Young-diagram inequalities for the SU(3) checkerboard ladder

For each n ∈ ℤ, the sites aₙ, bₙ, cₙ and dₙ have three states (colours), P swaps two sites, and

H = Σₙ [P(aₙ, cₙ) + P(bₙ, dₙ) + P(cₙ, aₙ₊₁) + P(dₙ, bₙ₊₁) + P(aₙ, bₙ) + P(cₙ, dₙ) + P(aₙ, dₙ) + P(bₙ, cₙ)].

Bound the ground-state energy per cell, e, in exact rationals.

Bounds and percentage ranges are rounded outwards (lower ends down, upper ends up), but values after ≈ are rounded to the nearest. The gap and percentages come from the printed bounds.

Averaged over n, let x = ⟨P(aₙ, cₙ) + P(bₙ, dₙ)⟩/2, y = ⟨P(cₙ, aₙ₊₁) + P(dₙ, bₙ₊₁)⟩/2, z = ⟨P(aₙ, bₙ) + P(cₙ, dₙ)⟩/2 and u = ⟨P(aₙ, dₙ) + P(bₙ, cₙ)⟩/2, so that e = 2x + 2y + 2z + 2u. A block here is two groups of sites, with one coupling inside each and one between them. The sum P(A) of all swaps in a group equals Σ(column − row) over the boxes of its Young diagram, which has at most three rows and is written by row lengths. The swaps across are P(A; B) = P(A ∪ B) − P(A) − P(B), and α⊗β → γ gives the diagrams of A, B and A ∪ B. A block's lowest level, averaged over its images under the lattice's symmetries, is a linear inequality on the means, and a linear program combines these.

Single bonds give x ≥ −1, y ≥ −1, z ≥ −1 and u ≥ −1, so e ≥ −2 − 2 − 2 − 2 = −8. Such blocks of three gain nothing in x, y, z and u alone.

Blocks of four sites:
- P(a₁, b₁, c₁, d₁) is least in [211], at −1 − 2 + 1 = −2, so x + z + u ≥ −1 (the last optimum had −3).
Then e = 2(x + z + u) + 2y ≥ −2 − 2 = −4. An optimal point is x = −1, y = −1, z = 0, u = 0. Such blocks of five or six gain nothing in x, y, z and u alone.

Bring in the uncoupled p = ⟨P(aₙ, bₙ₊₁) + P(bₙ, aₙ₊₁) + P(cₙ, dₙ₊₁) + P(dₙ, cₙ₊₁)⟩/4 and q = ⟨P(aₙ, aₙ₊₁) + P(bₙ, bₙ₊₁) + P(cₙ, cₙ₊₁) + P(dₙ, dₙ₊₁)⟩/4, which must cancel in the end:
- 3P(a₁, b₁, c₁; d₁, a₂) + 5P(a₁, b₁, c₁) is least for [111]⊗[11] → [221], at 3(−2 + 3 + 1) + 5×(−3) = −9, tied with [111]⊗[2] → [311] and [21]⊗[2] → [221], so 8x + 3y + 8z + 8u + 3p + 3q ≥ −9.
- 2P(a₁, a₂; c₁) − P(a₁, a₂) is least for [11]⊗[1] → [111], at 2(−3 + 1) − (−1) = −3, tied with [2]⊗[1] → [21], so 2x + 2y − q ≥ −3.
- P(c₁, b₂; d₁, a₂) is least for [11]⊗[2] → [211], at −2 + 1 − 1 = −2, tied with [2]⊗[11] → [211] and [2]⊗[2] → [22], so y + z ≥ −1.
- 2P(b₁, a₂; c₁) − P(b₁, a₂) is least for [11]⊗[1] → [111], at 2(−3 + 1) − (−1) = −3, tied with [2]⊗[1] → [21], so 2y + 2u − p ≥ −3.
Then e = (2/21)(8x + 3y + 8z + 8u + 3p + 3q) + (2/7)(2x + 2y − q) + (2/3)(x + z + u) + (4/7)(y + z) + (2/7)(2y + 2u − p) ≥ −6/7 − 6/7 − 2/3 − 4/7 − 6/7 = −80/21 ≈ −3.8095. An optimal point is x = −8/21, y = −19/21, z = −2/21, u = −11/21, p = 1/7, q = 3/7.

Bring in the uncoupled r = ⟨P(cₙ, bₙ₊₁) + P(dₙ, aₙ₊₁)⟩/2 and t = ⟨P(cₙ, aₙ₊₂) + P(dₙ, bₙ₊₂)⟩/2, which must cancel in the end:
- P(d₁, d₂, a₃; a₂, b₂, c₂) + 2P(a₂, b₂, c₂) is least for [111]⊗[111] → [222], at (−3 + 3 + 3) + 2×(−3) = −3, tied with four others, so 3x + 2y + 3z + 3u + 2p + q + r ≥ −3.
- 4P(c₁, b₂, d₂, a₃; a₂, c₂) + P(c₁, b₂, d₂, a₃) + 7P(a₂, c₂) is least for [211]⊗[11] → [222], at 4(−3 + 2 + 1) + (−2) + 7×(−1) = −9, tied with [22]⊗[2] → [222], [31]⊗[11] → [321] and [4]⊗[11] → [411], so 8x + 8y + 8z + 8u + 2p + 8q + 2r + t ≥ −9.
- −3P(c₁, a₂, d₂; a₃) + P(c₁, a₂, d₂) is least for [111]⊗[1] → [211], at −3(−2 + 3) + (−3) = −6, tied with [21]⊗[1] → [31] and [3]⊗[1] → [4], so y + u + p − 3q − 3r − 3t ≥ −6.
- −2P(a₁, d₁; a₂) + P(a₁, d₁) is least for [11]⊗[1] → [21], at −2(0 + 1) + (−1) = −3, tied with [2]⊗[1] → [3], so u − 2q − 2r ≥ −3.
Then e = (26/411)(3x + 2y + 3z + 3u + 2p + q + r) + (6/137)(8x + 8y + 8z + 8u + 2p + 8q + 2r + t) + (36/137)(2x + 2y − q) + (128/137)(x + z + u) + (72/137)(y + z) + (94/411)(2y + 2u − p) + (2/137)(y + u + p − 3q − 3r − 3t) + (22/411)(u − 2q − 2r) ≥ −26/137 − 54/137 − 108/137 − 128/137 − 72/137 − 94/137 − 12/137 − 22/137 = −516/137 ≈ −3.7664. An optimal point is x = −54/137, y = −121/137, z = −16/137, u = −67/137, p = 35/137, q = 61/137, r = 111/137, t = 51/137.

All two-group blocks of up to six among seven consecutive sites (ordered a₁, b₁, c₁, d₁, a₂, …), with 11 unknowns, give e ≥ −506/135 ≈ −3.7481 from 9 inequalities, a separate certificate that is not printed. The uncoupled p, q, r and t were picked with hindsight, by trying subsets of the means in this program's certificate.

From above, take products of antisymmetrized blocks. A swap is −1 inside one, and between blocks its mean is the chance of equal colours. Periods of 1, 2 and 3 cells were searched.
- Single sites, repeated every cell: give colour 1 to a₁, d₁, colour 2 to b₁ and colour 3 to c₁. Then x = 0, y = 0, z = 0 and u = (0 + 1)/2 = 1/2, so e ≤ 1.
- Pairs, repeated every cell: antisymmetrize a₁b₁ in colours {1, 2} and c₁d₁ in colours {1, 3}. Then x = 1/4, y = 1/4, z = −1 and u = 1/4, so e ≤ −1/2 = −0.5.
- Up to three sites, repeated every two cells: antisymmetrize a₁b₁d₁ in a singlet, c₁a₂ in colours {1, 2} and b₂c₂d₂ in a singlet. Then x = (2×1/3 − 2×1)/4 = −1/3, y = (−1 + 3×1/3)/4 = 0, z = (−2×1 + 2×1/3)/4 = −1/3 and u = (2×1/3 − 2×1)/4 = −1/3, so e ≤ −2.

Numerically, weighted clusters of 9 sites certify e ≥ −2.638 (1 s for the best cluster tried), and a matrix-product state of bond dimension 32 certifies e ≤ −2.440 (5 s). The gap between the rational bounds −506/135 (from all two-group blocks) and −2 is 1.75, about 34% of the best upper bound's depth below the infinite-temperature energy of 8/3. By the numerical bounds, the rational lower bound's own error is 63 to 75% of that gap.

The matrix-product state has x = −0.2946, y = −0.4189, z = −0.2120, u = −0.2949, p = 0.3218, q = 0.3213, r = 0.6040 and t = 0.3297 (uncertified). Its excess over −516/137 is the sum of each inequality's slack times its multiplier:

inequality | slack | multiplier | product
3x + 2y + 3z + 3u + 2p + q + r ≥ −3 | 1.3266 | 26/411 | 0.0839
8x + 8y + 8z + 8u + 2p + 8q + 2r + t ≥ −9 | 3.9885 | 6/137 | 0.1747
2x + 2y − q ≥ −3 | 1.2517 | 36/137 | 0.3289
x + z + u ≥ −1 | 0.1985 | 128/137 | 0.1855
y + z ≥ −1 | 0.3691 | 72/137 | 0.1940
2y + 2u − p ≥ −3 | 1.2506 | 94/411 | 0.2860
y + u + p − 3q − 3r − 3t ≥ −6 | 1.8430 | 2/137 | 0.0269
u − 2q − 2r ≥ −3 | 0.8545 | 22/411 | 0.0457

These products, from the rounded means, add up to 1.3256.

With coupling J on the u bonds, e = 2x + 2y + 2z + 2Ju. Leaving out the uncoupled pairs, the inequalities above give:

J | optimal x, y, z, u | e ≥
0 to 1 | −1, −1, 0, 0 | −4
1 to 4 | 0, −1, 0, −1 | −2 − 2J